Casimir bounds for a Heisenberg magnet on a graph of seven sites and twelve bonds

Site i has spin sᵢ and spin vector Sᵢ (ħ = 1). Enclose the lowest eigenvalue E₀ of
  (a) H = S₁·S₂ + 5S₁·S₃ + 2S₁·S₄ + 5S₂·S₃ + 5S₂·S₅ + 5S₃·S₄ + 5S₃·S₆ + 2S₄·S₅ + 5S₄·S₆ + S₅·S₆ + 2S₅·S₇ + S₆·S₇, with spin 2 on sites 1 and 5; 1 on sites 2, 3 and 4; 3/2 on sites 6 and 7
  (b) H = 2S₁·S₂ + 2S₁·S₃ + 2S₁·S₄ − S₂·S₃ + S₂·S₅ − S₃·S₄ + S₃·S₆ + S₄·S₅ − S₄·S₆ + 2S₅·S₆ + S₅·S₇ + 2S₆·S₇, with spin 5/2 on sites 1, 2, 5 and 6; 1/2 on sites 3, 4 and 7

Bounds are rounded outwards (lower ones down, upper ones up). Percentages come from the rounded numbers as printed.

(a) Giving each term its own lowest eigenvalue, E₀ ≥ −429/4. Larger blocks can do better, and the addition of angular momenta solves some of them.

If the spins of two groups of sites add up to p ≥ q, the scalar product of their spin vectors is at least −q(p + 1). Allowing stars (a site with some of its neighbours), write H as the sum of the left sides in
  S₁·S₃ ≥ −1·3 = −3
  2S₂·S₅ ≥ −2·1·3 = −6
  2S₄·S₆ ≥ −2·1·(5/2) = −5
  S₂·(S₁ + S₃ + S₅) ≥ −1·6 = −6
  4S₃·(S₁ + S₂ + S₄ + S₆) ≥ −4·1·(13/2) = −26
  S₄·(S₁ + S₆) ≥ −1·(9/2) = −9/2
  S₄·(S₁ + S₃ + S₅ + S₆) ≥ −1·(15/2) = −15/2
  S₅·(S₂ + S₇) ≥ −2·(7/2) = −7
  S₅·(S₂ + S₄ + S₇) ≥ −2·(9/2) = −9
  S₆·(S₃ + S₄ + S₅ + S₇) ≥ −(3/2)·(13/2) = −39/4
The shared terms add up: 1 + 4 = 5 for S₁·S₃, S₂·S₃; 2 + 1 + 1 + 1 = 5 for S₂·S₅, S₄·S₆; 4 + 1 = 5 for S₃·S₄, S₃·S₆; 1 + 1 = 2 for S₁·S₄, S₄·S₅, S₅·S₇. So E₀ ≥ −335/4 = −83.75.

Over all pairs of a group with total spin S, Σ Sᵢ·Sⱼ = [S(S+1) − Σ sᵢ(sᵢ+1)]/2. Allowing fully connected groups, write H as the sum of the left sides in
  3S₂·S₅ ≥ −3·1·3 = −9
  S₂·(S₃ + S₅) ≥ −1·4 = −4
  2S₃·(S₁ + S₂) ≥ −2·1·4 = −8
  S₃·(S₁ + S₂ + S₆) ≥ −1·(11/2) = −11/2
  S₄·(S₁ + S₅ + S₆) ≥ −1·(13/2) = −13/2
  S₅·(S₂ + S₄ + S₇) ≥ −9
  S₁·S₂ + S₁·S₃ + S₂·S₃ ≥ (0 − 6 − 2·2)/2 = −5
  S₁·S₃ + S₁·S₄ + S₃·S₄ ≥ −5
  4[S₃·S₄ + S₃·S₆ + S₄·S₆] ≥ 4(3/4 − 2·2 − 15/4)/2 = −14
  S₅·S₆ + S₅·S₇ + S₆·S₇ ≥ (0 − 6 − 2·(15/4))/2 = −27/4
Here 3 + 1 + 1 = 5 for S₂·S₅; 1 + 2 + 1 + 1 = 5 for S₂·S₃; 2 + 1 + 1 + 1 = 5 for S₁·S₃; 1 + 4 = 5 for S₃·S₆, S₄·S₆, S₃·S₄; 1 + 1 = 2 for S₁·S₄, S₄·S₅, S₅·S₇. So E₀ ≥ −291/4 = −72.75. Allowing bipartite blocks (two groups with every bond between them) gains nothing.

For an upper bound, take the state with
  S₁ + S₆ (spin 7/2) and S₃ + S₄ (spin 2) coupled to spin 3/2 up, with scalar product −9 and ⟨S₁ᶻ⟩ = 54/35, ⟨S₃ᶻ⟩ = ⟨S₄ᶻ⟩ = −3/5, ⟨S₆ᶻ⟩ = 81/70
  S₂ + S₇ (spin 5/2) and S₅ coupled to spin 1/2 down, with scalar product −7 and ⟨S₂ᶻ⟩ = −7/15, ⟨S₅ᶻ⟩ = 2/3, ⟨S₇ᶻ⟩ = −7/10
In a group of sites at its largest spin p, Sᵢ acts as sᵢ/p times the group's spin, and an inner bond gives sᵢsⱼ. The moments follow from a rule: if spins p and q are coupled to total spin S with Sᶻ = S, the first has the mean z component [S(S+1) + p(p+1) − q(q+1)]/(2S + 2). A bond between separate factors of the state gives ⟨Sᵢᶻ⟩⟨Sⱼᶻ⟩. This gives ⟨H⟩ = (54/35)·(−7/15) + 5·(−18/7) + 2·(−18/7) + 5·(−7/15)·(−3/5) + 5·(−14/5) + 5 + 5·(−27/14) + 2·(−3/5)·(2/3) + 5·(−27/14) + (2/3)·(81/70) + 2·(−21/5) + (81/70)·(−7/10) ≤ −54.8442.

Hence −72.75 ≤ E₀ ≤ −54.8442, a gap of 33% of the trial energy's depth below the spectrum's mean (at 0). Numerically (uncertified) E₀ ≈ −58.5753, so the lower bound has 79% of the slack.

(b) Term by term, E₀ ≥ −249/4.

Allowing stars, write H as the sum of the left sides in
  −S₂·S₃ ≥ −5/4
  −S₃·S₄ ≥ −1/4
  −S₄·S₆ ≥ −5/4
  S₆·S₇ ≥ −(1/2)·(7/2) = −7/4
  2S₁·(S₂ + S₃ + S₄) ≥ −2·(5/2)·(9/2) = −45/2
  S₅·(S₂ + S₄ + S₆ + S₇) ≥ −(5/2)·7 = −35/2
  S₆·(S₃ + S₅ + S₇) ≥ −(5/2)·(9/2) = −45/4
Here 1 + 1 = 2 for S₆·S₇, S₅·S₆. So E₀ ≥ −223/4 = −55.75.

Allowing fully connected groups, write H as the sum of the left sides in
  −S₂·S₃ ≥ −5/4
  −S₃·S₄ ≥ −1/4
  −S₄·S₆ ≥ −5/4
  (1/2)S₆·S₇ ≥ −(1/2)·(1/2)·(7/2) = −7/8
  (3/2)S₁·(S₂ + S₃ + S₄) ≥ −(3/2)·(5/2)·(9/2) = −135/8
  (1/2)S₂·(S₁ + S₅) ≥ −(1/2)·(5/2)·6 = −15/2
  (1/2)S₃·(S₁ + S₆) ≥ −(1/2)·(1/2)·6 = −3/2
  (1/2)S₄·(S₁ + S₅) ≥ −3/2
  (1/2)S₅·(S₂ + S₄ + S₆) ≥ −(1/2)·(5/2)·(13/2) = −65/8
  (1/2)S₆·(S₃ + S₅ + S₇) ≥ −(1/2)·(5/2)·(9/2) = −45/8
  S₅·S₆ + S₅·S₇ + S₆·S₇ ≥ (3/4 − 2·(35/4) − 3/4)/2 = −35/4
Here 1/2 + 1/2 + 1 = 2 for S₆·S₇, S₅·S₆; 3/2 + 1/2 = 2 for S₁·S₂, S₁·S₃, S₁·S₄; 1/2 + 1/2 = 1 for S₂·S₅, S₃·S₆, S₄·S₅. So E₀ ≥ −107/2 = −53.5. Allowing bipartite blocks gains nothing.

For an upper bound, take the state with
  S₁ + S₅ + S₇ (spin 11/2) and S₂ + S₃ + S₄ + S₆ (spin 6) coupled to spin 1/2 up, with scalar product −77/2 and ⟨S₁ᶻ⟩ = ⟨S₅ᶻ⟩ = −5/6, ⟨S₂ᶻ⟩ = ⟨S₆ᶻ⟩ = 35/36, ⟨S₃ᶻ⟩ = ⟨S₄ᶻ⟩ = 7/36, ⟨S₇ᶻ⟩ = −1/6
This gives ⟨H⟩ = 2·(−175/24) + 2·(−35/24) + 2·(−35/24) − 5/4 − 175/24 − 1/4 + 5/4 − 35/24 − 5/4 + 2·(−175/24) + 5/4 + 2·(−35/24) = −563/12 ≤ −46.9166.

Hence −53.5 ≤ E₀ ≤ −46.9166, a gap of 14% of the trial energy's depth below the spectrum's mean (at 0). Numerically E₀ ≈ −49.3996, so the lower bound has 62% of the slack.